A relativistic kinetic energy with a quartic potential on the line

(a) A particle on the line has H = √(p² + M²) + V with M = 0 and V = x⁴/4 + |x|³/4 + x²/4 (ħ = c = 1). Enclose its lowest energy E₀.
(b) As in (a), with V = x⁴/4 + |x|³/4 + x²/2.
(c) As in (a), with V = x⁴/4 + |x|³/4 + 4x².

Bounds are rounded outwards (lower ones down, upper ones up). Gaps and percentages come from the rounded numbers as printed.

(a) As e^(−t|p|) preserves positivity, Barta's |p| ≥ (|p|φ)/φ holds for φ > 0. On the Poisson kernel b(b² + x²)^(−1), |p| acts as −∂/∂b. Take x > 0, since all terms are even.

φ = (16/9 + x²)^(−1) gives |p| ≥ (4/3 − 3x²/4)/(16/9 + x²). With U = V + (4/3 − 3x²/4)/(16/9 + x²),
  (9x² + 16)(U − 33/50) = 9x⁶/4 + 9x⁵/4 + 25x⁴/4 + 4x³ − 869x²/100 + 36/25 = (x − 3/5)²(9x⁴/4 + 85x³/18 + 331x²/36 + 40x/3 + 4) + 41x⁵/180 + 1721x⁴/900 ≥ 0
so E₀ ≥ 33/50 = 0.66.

Upper bound. The state ψ = e^(−a²x²/2) has ⟨H⟩ = a/√π + 3/(16a⁴) + 1/(4√π·a³) + 1/(8a²). That is least near a = 1.24, and a = 4/3 gives E₀ ≤ 4/(3√π) + 243/4096 + 27/(256√π) + 9/128 < 0.942.

So 0.660 ≤ E₀ ≤ 0.942, a gap of 30% of the height above M + min V (0.933). Numerically (uncertified) E₀ ≈ 0.9328. On the same scale the lower bound misses it by 29%, and the upper by 0.99%.

(b) φ = (25/16 + x²)^(−1) gives |p| ≥ (5/4 − 4x²/5)/(25/16 + x²). With U = V + (5/4 − 4x²/5)/(25/16 + x²),
  (16x² + 25)(U − 37/50) = 4x⁶ + 4x⁵ + 57x⁴/4 + 25x³/4 − 607x²/50 + 3/2 = (x − 1/2)²(4x⁴ + 8x³ + 85x²/4 + 24x + 6) + 3x³/2 + 219x²/400 ≥ 0
so E₀ ≥ 37/50 = 0.74.

Upper bound. The state ψ = e^(−a²x²/2) has ⟨H⟩ = a/√π + 3/(16a⁴) + 1/(4√π·a³) + 1/(4a²). That is least near a = 1.31, and a = 4/3 gives E₀ ≤ 4/(3√π) + 243/4096 + 27/(256√π) + 9/64 < 1.012.

So 0.740 ≤ E₀ ≤ 1.012, a gap of 27% of the height above M + min V (1.01). Numerically (uncertified) E₀ ≈ 1.0103. On the same scale the lower bound misses it by 27%, and the upper by 0.17%.

(c) φ = (4/9 + x²)^(−1) gives |p| ≥ (2/3 − 3x²/2)/(4/9 + x²). With U = V + (2/3 − 3x²/2)/(4/9 + x²),
  (9x² + 4)(U − 4/3) = 9x⁶/4 + 9x⁵/4 + 37x⁴ + x³ − 19x²/2 + 2/3 = (x − 1/3)²(9x⁴/4 + 15x³/4 + 157x²/4 + 107x/4 + 2279/608) + (1225/5472)(x − 37/35)² ≥ 0
so E₀ ≥ 4/3 > 1.333.

Upper bound. The state ψ = e^(−a²x²/2) has ⟨H⟩ = a/√π + 3/(16a⁴) + 1/(4√π·a³) + 2/a². That is least near a = 1.98, and a = 2 gives E₀ ≤ 2/√π + 3/256 + 1/(32√π) + 1/2 < 1.658.

So 1.333 ≤ E₀ ≤ 1.658, a gap of 20% of the height above M + min V (1.65). Numerically (uncertified) E₀ ≈ 1.6513. On the same scale the lower bound misses it by 19%, and the upper by 0.41%.